Choosing N-representability conditions beyond P, Q and G: 9 electrons in 7 orbitals of MnH₂F₂²⁻ with its Mn–F5 bond stretched to 3.60 Å

MnH₂F₂²⁻, tetrahedral at the metal, with its Mn–F5 bond stretched from 1.92 to 3.60 Å. Its heavy atoms lie in the xy plane. Bond lengths in Å: Mn–H2, Mn–H3 1.67. We keep 9 electrons in 7 delocalized ROHF/def2-SVP orbitals of the doublet, named by their main parts, and freeze the other 38. Filled in the mean field: 1 = d(Mn), 2 = dyz(Mn), 3 = σ(Mn–H2) + σ(Mn–H3), 4 = σ(Mn–H2) − σ(Mn–H3). Half filled: 5 = d′(Mn). Empty: 6 = σ*(H2–Mn–H3), 7 = dxz(Mn).

H = Σ h_pq E_pq + ½ Σ (pq|rs)(E_pq E_rs − δ_qr E_ps), where E_pq = a_p†a_q + b_p†b_q, and a and b annihilate up and down electrons. Our bounds are for this finite model, defined by these rounded integrals, with h_pq = h_qp, (pq|rs) = (qp|rs) = (rs|pq) and all others zero. Repulsion integrals under 8 were replaced by their mean field. All energies are in millihartree.
h11 = −4435, h22 = −4533, h33 = −2757, h44 = −2626, h55 = −4510, h66 = −2180, h77 = −4410, h13 = −469, h15 = −2, h16 = −14, h24 = 179, h27 = 55, h35 = 127, h36 = 80, h47 = 555, h56 = −273
(11|11) = 785, (11|22) = 745, (11|33) = 358, (11|44) = 335, (11|55) = 754, (11|66) = 351, (11|77) = 759, (22|22) = 839, (22|33) = 350, (22|44) = 333, (22|55) = 780, (22|66) = 355, (22|77) = 760, (33|33) = 360, (33|44) = 364, (33|55) = 349, (33|66) = 290, (33|77) = 357, (44|44) = 377, (44|55) = 327, (44|66) = 292, (44|77) = 341, (55|55) = 839, (55|66) = 354, (55|77) = 759, (66|66) = 290, (66|77) = 353, (77|77) = 807
(12|12) = 37, (13|13) = 36, (14|14) = 15, (15|15) = 28, (16|16) = 9, (17|17) = 19, (24|24) = 9, (25|25) = 28, (27|27) = 32, (34|34) = 149, (36|36) = 39, (37|37) = 13, (46|46) = 45, (47|47) = 32, (56|56) = 14, (57|57) = 30, (67|67) = 13
(11|13) = 116, (11|24) = −37, (11|27) = −15, (11|35) = −24, (11|36) = −29, (11|47) = −104, (11|56) = 52, (22|13) = 101, (22|16) = 11, (22|24) = −45, (22|27) = −14, (22|35) = −28, (22|36) = −34, (22|47) = −105, (22|56) = 59, (33|16) = −11, (33|36) = 42, (33|56) = 13, (44|16) = −11, (44|36) = 55, (44|56) = 12, (55|13) = 111, (55|24) = −45, (55|35) = −24, (55|36) = −36, (55|47) = −108, (55|56) = 60, (66|13) = 14, (66|36) = 13, (66|47) = −13, (66|56) = 11, (77|13) = 106, (77|15) = 14, (77|16) = 8, (77|24) = −39, (77|27) = −13, (77|35) = −23, (77|36) = −26, (77|47) = −113, (77|56) = 55
(12|57) = −13, (13|24) = −10, (13|36) = −19, (13|47) = −28, (13|56) = 10, (14|34) = −42, (14|37) = −10, (14|46) = −18, (16|36) = −8, (17|34) = −13, (23|34) = 14, (24|36) = 8, (24|47) = 11, (34|37) = 28, (34|46) = 70, (34|67) = 24, (36|47) = 22, (37|46) = 17, (46|67) = 15, (47|56) = −10

How cheaply can we bound the energy E of the lowest doublet to within 0.3? The variational 2-RDM (two-electron reduced density matrix) lower bound, or bootstrap, is a semidefinite program. Its unknowns are the one- and two-body moments (expectation values), and it minimizes ⟨H⟩ under conditions that the true state meets. The moments that it finds, the minimizer, need not be those of any state. They can be taken real, and averaged over spin rotations and the changes of orbitals' signs that leave H unchanged. For an open shell, averaging over rotations makes the program smaller but the bound weaker. We start with the sum rules ⟨N⟩ = 9, ⟨E_pq N⟩ = 9⟨E_pq⟩ and ⟨S²⟩ = ¾, and with ⟨O†O⟩ ≥ 0 for every O that removes two electrons (the P condition), adds two (Q) or moves one (G). At each step we try further conditions, going on to larger ones, up to a limit, if none gains much. We shortlist them by their results, and from that list keep the cheapest that meets the target, or else the cheapest that gains at least nine tenths as much as the best.

For orbital 1, say, α1 = a1†a1, β1 = b1†b1, α1′ = 1 − α1, n1 = E11, m1 = 2 − n1, q1 = n1 − 1, S1 is its spin, and z1, s1 and d1 project on zero, single and double occupation. A configuration lists the number of electrons in each orbital. The upper bound comes from a trial state, here the lowest doublet eigenvector, at −17051.393. Its main configurations, with their weights rounded down, are 2222100 96.1%, 2022102 1.2%, 0222102 1.1%, 1222200 0.21%, 2220120 0.18%, 2211111 0.18%. Numbers are computed in floating point unless they are called proved. Proved bounds are rounded outwards. Unproved energies and gains can be off by 1 in their last digit, as we round them so that they add up. Working uses the printed numbers, an expectation value given without working uses the unrounded moments, and a 0 may be a small number rounded.

Step 1. P, Q and G give −17057.630, which leaves a gap of 6.237. We show a few of the moments, rounded, in units of 10⁻⁴. We mostly pick ones that differ a lot from the trial state's, or that a test below depends on.
moment | meaning | trial state | minimizer
d6 | σ*(H2–Mn–H3) doubly occupied | 30 | 82
q5 | excess electrons in d′(Mn) | 27 | 808
s5 | d′(Mn) singly occupied | 9939 | 9148
q5n7 | excess electrons in d′(Mn) times electrons in dxz(Mn) | −4 | 681
S5·S6 | spin correlation of d′(Mn) and σ*(H2–Mn–H3) | 0 | −107
E31 | an electron from d(Mn) to orbital 3 | −76 | −280
E75² | a pair from d′(Mn) to dxz(Mn) | −28 | −832
Against the trial state, the minimizer changes the terms of H that move no electrons by +17.40. Among the others, it saves most on moving an electron from d(Mn) to orbital 3 (−5.64), then a pair from dyz(Mn) to dxz(Mn) (−2.94), then a pair from d′(Mn) to dxz(Mn) (−2.41).

Erdahl's T1 condition is ⟨O†O + OO†⟩ ≥ 0 for any sum O of products of three annihilators. The three-body terms cancel. T2 is like T1, but for products of a creator followed by two annihilators. The negative eigenvalues of the whole T1 matrix, over spin orbitals, add up to −2679 in those units, with most weight on products of the orbitals 177 (10%), 277 (9%), 127 (8%) and 456 (7%). Those of T2 add up to −12188, led by 2†17 (3%), 7†27 (3%), 7†17 (3%) and 7†57 (3%).

To find the numbered tests, we scan thousands of simple inequalities at the minimizer, and pick a few that it breaks, favouring short ones with a large estimated gain. For contrast, we sometimes add one that it meets.

(1) X = α5 + α6 − β6 takes integer values, so X(X − 1) ≥ 0.
⟨½X(X − 1)⟩ = ⟨β6 + α5α6 − α5β6 − α6β6⟩ = 93 + 17 − 89 − 82 = −61, which is impossible. The trial state gives 15.6. Mixing in 61/76.6 ≈ 80% of the trial state would repair it, so alone it can close at most that much of the gap.

(2) The spin of σ*(H2–Mn–H3) can't pair fully with d(Mn), dyz(Mn) and d′(Mn) at once. They have spin j ≤ 3/2, and its product with a spin ½ is at least −(j + 1)/2. So S6·(S1 + S2 + S5) ≥ −(5/4) s6.
⟨(5/4) s6 + S1·S6 + S2·S6 + S5·S6⟩ = (5/4)(23) + (−37) + (−27) + (−107) ≈ −142, which is impossible. The trial state gives 38. So alone it can close at most 142/180 ≈ 79% of the gap.

(3) An orbital that is empty or doubly occupied acts as a spin ½ (Anderson's pseudospin), which adding a pair flips. W = ¼[(n5 − 1)(n7 − 1) − (E57² + E75²)] is a product of the pseudospins of d′(Mn) and dxz(Mn). It is ¼ or −¾ if neither is singly occupied, and otherwise 0. So W ≤ ¼(1 − s5).
⟨¼(1 − s5) − W⟩ = ⟨¼ + ¼ q5 − ¼ s5 − ¼ q5n7 + ½ E75²⟩ = 2500 + ¼(808) − ¼(9148) − ¼(681) + ½(−832) ≈ −171, which is impossible. The trial state gives 8.7.

Braces limit O to some orbitals. Three sets in braces give the orbitals for each of O's three factors. Doublet or quartet limits O to that spin.
A condition's cost is its number of Lagrange multipliers: one for an equation or inequality, and r(r + 1)/2 for each spin block with r rows, which makes 3724 for P, Q and G. Its least eigenvalue is that of its matrix at the current minimizer, in the moments' units, with a row for each distinct product of operators. Its gain is the rise in the bound when we add it and solve again.
To search for good orbitals for a type of condition, we estimate the gains of many choices, solve with up to three of the most promising, and list the best. Other candidates may just take the orbitals of a numbered test. In all we solve with 17 conditions, and list 8.
condition | cost | least eigenvalue | gain
(3) alone | 1 | – | 0.194
(1) alone | 1 | – | 0.187
(2) alone | 1 | – | 0.323
doublet T2 on {2,7}†{1,5}{2,7} | 136 | −184 | 0.377
T1 on {1,2,5,7} | 220 | −215 | 0.846
T1 on {6}{1,3,4,5,7}{1,3,4,6,7} | 490 | −49 | 0.717
T2 on {1,3,5,6}†{6}{2,4,5,7} | 664 | −61 | 0.871
quartet T2 on {1,2,3,4,6,7}†{3,5,6}{4,5,6} | 666 | −68 | 0.877
We keep T1 on {1,2,5,7}, and the gap falls to 5.391.

Step 2.
moment | meaning | trial state | minimizer
q5 | excess electrons in d′(Mn) | 27 | 582
s5 | d′(Mn) singly occupied | 9939 | 9409
S4·S5 | spin correlation of orbital 4 and d′(Mn) | 0 | −101
S5·S6 | spin correlation of d′(Mn) and σ*(H2–Mn–H3) | 0 | −103
E31 | an electron from d(Mn) to orbital 3 | −76 | −259

The negative eigenvalues of T1 add up to −1502, led by 456 (14%), 346 (8%), 356 (7%) and 256 (6%). Those of T2 add up to −8350, led by 7†46 (4%), 5†46 (4%), 6†56 (3%) and 4†45 (3%).

(4) The spin of d′(Mn) can couple to orbital 4 only while that holds one electron, and S4·S5 is −¾ in a singlet and ¼ in a triplet. So S4·S5 ≥ −¾ s4.
⟨¾ s4 + S4·S5⟩ = ¾(69) + (−101) ≈ −49, which is impossible. The trial state gives 26.5.

(5) W = 2 S5·S6 + S1·S6 vanishes unless σ*(H2–Mn–H3) has an unpaired electron. If only orbital 5 has one too, W ≥ −3/2, and if only 1 has, W ≥ −¾. If both have, W is ¾ in the quartet and −¾ ± ½√3 in the doublets. So, rounding down, W ≥ −(13/8) s6.
⟨(13/8) s6 + 2 S5·S6 + S1·S6⟩ = (13/8)(22) + 2(−103) + (−27) ≈ −197, which is impossible. The trial state gives 50. So alone it can close at most 197/247 ≈ 80% of the gap.

We can ask that a few orbitals have a positive reduced density matrix, with only the electron numbers and spins that the other orbitals can complete. Its higher moments are new unknowns, shared with any other condition on those orbitals. A density matrix has a row for each allowed state. Higher moments are chosen to make the least eigenvalue as large as possible, even where kept conditions share them.
We solve with 26 conditions, and list 12. From a long list like this one we also drop some at random, but never the best of all.
condition | cost | least eigenvalue | gain
(5) alone | 1 | – | 0.197
density matrix of {4,5} | 15 | −8.2 | 0.046
(4) for every choice of orbitals | 42 | – | 0.232
(5) for every choice of orbitals | 210 | – | 0.366
T1 on {3,4,6,7} | 220 | −31 | 0.631
density matrices of {1,5,6}, {2,5,6}, {4,5,6} and {4,6,7} | 416 | −4.3 | 1.062
T2 on {1,3,5,6}†{4,7}{5,6} | 664 | −51 | 0.783
quartet T2 on {1,2,3,4,6,7}†{3,5,6}{4,5,6} | 666 | −65 | 0.791
quartet T2 on {1,2,3,4,6,7}†{4,6,7}{5,6,7} | 666 | −64 | 0.852
T1 on {1,3,4,5,6} | 875 | −43 | 0.818
quartet T2 on {1,2,4,6,7}†{3,5,6,7}{4,5,6,7} | 1275 | −66 | 1.012
T2 on {1,3,5,6}†{4,7}{1,5,6} | 1476 | −52 | 0.929
We keep the density matrices of {1,5,6}, {2,5,6}, {4,5,6} and {4,6,7}, and the gap falls to 4.329.

Step 3.
moment | meaning | trial state | minimizer
q5 | excess electrons in d′(Mn) | 27 | 552
s5 | d′(Mn) singly occupied | 9939 | 9429
z4 | orbital 4 empty | 26 | 51
S1·S4 | spin correlation of d(Mn) and orbital 4 | −1 | −44
E31 | an electron from d(Mn) to orbital 3 | −76 | −227

The negative eigenvalues of T1 add up to −805, led by 346 (10%), 127 (8%), 177 (8%) and 277 (7%). Those of T2 add up to −5928, led by 7†27 (3%), 7†46 (3%), 1†46 (2%) and 6†67 (2%).

(6) While orbital 4 holds one electron, the other orbitals have spin 0 or 1, to make ½ in all. Then S4·S = ½(S² + S4² − (S − S4)²) is ¾ or −¼. So S4·S ≥ −¼ s4.
⟨S4·S⟩ = ⟨¾ s4 + S1·S4 + S2·S4 + S3·S4 + S4·S5 + S4·S6 + S4·S7⟩ = ¾(80) + (−44) + (−16) + (−25) + (−34) + 6 + (−34) = −87
⟨¼ s4 + S4·S⟩ = ¼(80) + (−87) = −67, which is impossible. The trial state gives 9.

T2′ extends T2 by letting each of its two squares add its own single annihilators, on any of the same orbitals, to O.
We solve with 19 conditions, and list 9.
condition | cost | least eigenvalue | gain
(6) for every choice of orbitals | 7 | – | 0.184
T1 on {3,4,5,6} | 220 | −17 | 0.195
T2 on {1,2,7} | 423 | −36 | 0.067
doublet T2 on {1,2,5,7}†{1,2}{1,2,7} | 528 | −53 | 0.165
density matrix of {1,2,5,7} | 847 | −3.1 | 1.491
quartet T2 on {1,3,4}†{1,3,4,5,6}{2,3,4,5,6} | 1035 | −24 | 0.276
T1 on {1,2,6}{2,4,7}{1,3,4,6,7} | 1602 | −52 | 0.560
T1 on {1,2,3,4,6,7} | 2695 | −56 | 0.753
T2′ on {1,2,4,7}†{1,2,5}{1,4,7} | 3609 | −62 | 0.221
We keep the density matrix of {1,2,5,7}, and the gap falls to 2.838.

Step 4. The unit is now 10⁻⁵.
moment | meaning | trial state | minimizer
q5 | excess electrons in d′(Mn) | 268 | 1702
s5 | d′(Mn) singly occupied | 99395 | 97998
m3n6 | holes in orbital 3 times electrons in σ*(H2–Mn–H3) | 618 | 1270
m4n6 | holes in orbital 4 times electrons in σ*(H2–Mn–H3) | 1066 | 1877
E31 | an electron from d(Mn) to orbital 3 | −763 | −1174
Against the trial state, the minimizer changes the terms of H that move no electrons by +6.69. Among the others, it saves most on moving an electron from d(Mn) to orbital 3 (−1.67), then two electrons from orbitals 3 and 4 to σ*(H2–Mn–H3) and dxz(Mn) (−1.09), then a pair from orbital 4 to dxz(Mn) (−1.06).

The negative eigenvalues of T1 add up to −4656, led by 346 (13%), 456 (8%), 177 (8%) and 467 (7%). Those of T2 add up to −35551, led by 7†46 (4%), 1†46 (4%), 6†46 (3%) and 6†67 (3%).

(7) This tests the amplitude for moving an electron from orbital 3 to σ*(H2–Mn–H3) with the T1 operators u = a3a4b6, v = a4b5a6 and w = a4a6b6, writing (u,v) for ⟨u†v + vu†⟩.
(u,u) = ⟨α3α4β6 + α3′α4′β6′⟩ = ⟨β6 + α3′α4′ − α3′β6 − α4′β6⟩ = 735 + 25 − 299 − 483 = −22, which is already impossible
(v,v) = ⟨α4β5α6 + α4′β5′α6′⟩ = ⟨α4′ − α4′β5 − α4′α6 + β5α6⟩ = 778 − 381 − 456 + 451 = 392
(w,w) = ⟨α4α6β6 + α4′α6′β6′⟩ = ⟨α4′ − α4′α6 − α4′β6 + α6β6⟩ = 778 − 456 − 483 + 593 = 432
(u,v) = ⟨a6†b5†b6a3⟩ = −79
(u,w) = ⟨a6†a3α4′ − a6†a3β6⟩ = 1 − 82 = −81
(v,w) = ⟨b6†b5α4′ − b6†b5α6⟩ = −96 − (−6) = −90
For O = 4u + v + w, (O,O) = 16(−22) + 392 + 432 + 8(−79) + 8(−81) + 2(−90) = −988, which is impossible. The trial state gives 823. So alone it can close at most 988/1811 ≈ 55% of the gap.

(8) X = α2′ + α3′ + α4′ − α6 takes integer values, so X(X − 1) ≥ 0.
⟨½X(X − 1)⟩ = ⟨α6 + α2′α3′ + α2′α4′ − α2′α6 + α3′α4′ − α3′α6 − α4′α6⟩ = 735 + 82 + 1 − 166 + 25 − 336 − 456 = −115, which is impossible. The trial state gives 39. So alone it can close at most 115/154 ≈ 75% of the gap.

(9) Let T = S3 + S4 + S5, the spin of orbitals 3, 4 and 5, and X = s5 − s3 − s4. If just 5 is singly occupied, X = 1 and a spin is left over, so T² ≥ ¾. Otherwise X ≤ 0. So T² ≥ ¾X.
⟨T² − ¾X⟩ = ⟨(3/2) s3 + (3/2) s4 + 2 S3·S4 + 2 S3·S5 + 2 S4·S5⟩ = (3/2)(667) + (3/2)(657) + 2(−242) + 2(−379) + 2(−261) = 222, so it holds. The trial state gives 839.

We solve with 15 conditions, and list 12.
condition | cost | least eigenvalue | gain
(8) alone | 1 | – | 0.042
(7) alone | 1 | – | 0.053
(7) with any coefficients | 6 | −57 | 0.055
(9) for every choice of orbitals | 105 | – | 0.000
quartet T2 on {1,3,4,6,7}†{1,4,5,6}{3,4,5,6} | 1275 | −212 | 0.451
density matrices of {1,3,4,6} and {3,4,6,7} | 1694 | −6.1 | 1.204
T1 on {1,3,4,5,6,7} | 2695 | −198 | 0.487
T1 on {1,2,3,4,6,7} | 2695 | −219 | 0.459
T2 on {1,3,4,6,7}†{3,4,6}{5,6,7} | 4475 | −193 | 0.453
all of T1 | 6958 | −265 | 0.879
T2 on {1,2,3,4,5,6,7}†{3,4,7}{5,6,7} | 8736 | −204 | 0.604
T2′ on {1,2,3,4,6,7}†{4,6,7}{1,3,4,6,7} | 11076 | −260 | 1.273
We keep the density matrices of {1,3,4,6} and {3,4,6,7}, and the gap falls to 1.634.

Step 5. The unit is now 10⁻⁴.
moment | meaning | trial state | minimizer
q5 | excess electrons in d′(Mn) | 27 | 141
s5 | d′(Mn) singly occupied | 9939 | 9822
m4n7 | holes in orbital 4 times electrons in dxz(Mn) | 70 | 143
E31 | an electron from d(Mn) to orbital 3 | −76 | −110
E42 | an electron from dyz(Mn) to orbital 4 | 34 | 106

The negative eigenvalues of T1 add up to −327, led by 467 (19%), 267 (11%), 277 (9%) and 177 (7%). Those of T2 add up to −2264, led by 2†46 (4%), 4†47 (3%), 5†46 (3%) and 4†46 (3%).

(10) This tests the amplitude for moving an electron from dyz(Mn) to orbital 4 with the T1 operators u = a4a6a7 and v = a2a6a7.
(u,u) = ⟨α4α6α7 + α4′α6′α7′⟩ = ⟨α4′ − α4′α6 − α4′α7 + α6α7⟩ = 68 − 37 − 45 + 17 = 3
(v,v) = ⟨α2α6α7 + α2′α6′α7′⟩ = ⟨α2′ − α2′α6 − α2′α7 + α6α7⟩ = 214 − 17 − 173 + 17 = 41
(u,v) = ⟨−a4†a2 + a4†a2α6 + a4†a2α7⟩ = −53 + (−2) + 27 = −28
For O = 2u + v, (O,O) = 4(3) + 41 + 4(−28) = −59, which is impossible. The trial state gives 9.2.

We solve with 8 conditions, and list 6.
condition | cost | least eigenvalue | gain
(10) alone | 1 | – | 0.063
T1 on {6}{7}{2,4} | 13 | −12 | 0.070
T2 on {2,3,4,7} | 2380 | −13 | 0.068
all of T1 | 6958 | −20 | 0.347
quartet T2 | 10878 | −25 | 0.584
T2′ on {1,2,3,4,6,7}†{4,6,7}{1,3,4,6,7} | 11076 | −12 | 0.330
We keep quartet T2, and the gap falls to 1.050.

Step 6.
moment | meaning | trial state | minimizer
m1 | holes in d(Mn) | 287 | 359
q5 | excess electrons in d′(Mn) | 27 | 100
s5 | d′(Mn) singly occupied | 9939 | 9873
E31 | an electron from d(Mn) to orbital 3 | −76 | −99
E42 | an electron from dyz(Mn) to orbital 4 | 34 | 70

The negative eigenvalues of T1 add up to −104, led by 177 (21%), 277 (20%), 267 (11%) and 466 (10%). Those of T2 add up to −564, led by 7†27 (4%), 4†27 (4%), 5†57 (3%) and 7†77 (3%).

condition | cost | least eigenvalue | gain
all of T1 | 6958 | −13 | 0.108
T2 on {1,2,4,5,7} | 9150 | −11 | 0.020
doublet T2 on {1,2,4,5,6,7}†{2,4,5,7}{2,5,6,7} | 9591 | −10 | 0.014
T2′ on {3,4,5,6,7} | 10455 | −4.6 | 0.051
T2 on {1,2,4,5,7}†{2,4,7}{1,2,4,5,6,7} | 11010 | −14 | 0.034
T2 on {1,2,3,5,6,7}†{1,2,4,6,7}{1,2,4,5,6,7} | 26250 | −18 | 0.065
T2′ on {1,2,3,5,6,7}†{1,2,4,5,7}{2,4,5,6,7} | 27966 | −26 | 0.186
T2′ on {1,3,4,5,6,7} | 30201 | −20 | 0.415
all of T2 | 69874 | −28 | 0.580
We keep all of T2, and the gap falls to 0.470.

We stop here, as the conditions have grown too costly.

These six additions cost 83929, and fall short of the target. Leaving out each addition in turn would lose 0.000, 0.004, 0.156, 0.010, 0.000 and 0.580. For comparison, P, Q and G would leave 3.116 with all of T1 at a cost of 6958, or 0.198 with all of T2′ at a cost of 74781.

For the member of the multiplet with Sz = S, which S₊ annihilates, instead of the average over rotations, P, Q and G alone would cost 10675 and leave an energy gap of 3.048.

For the conditions that we kept, the Lagrange multipliers write H as a constant plus terms with nonnegative expectation values (a sum-of-squares certificate, too long to print). Rounding them and the trial state, checking in exact arithmetic and rounding the result outwards proves −17051.864 ≤ E ≤ −17051.393.
Evaluating the certificate in the trial state shows where the remaining gap is, rounded so as to add up: 0.019 in P, 0.025 in Q, 0.057 in G, 0.019 in the density matrices of {1,5,6}, {2,5,6}, {4,5,6} and {4,6,7}, 0.057 in the density matrix of {1,2,5,7}, 0.010 in the density matrices of {1,3,4,6} and {3,4,6,7}, 0.034 in quartet T2 and 0.249 in all of T2. The other condition has under 0.001.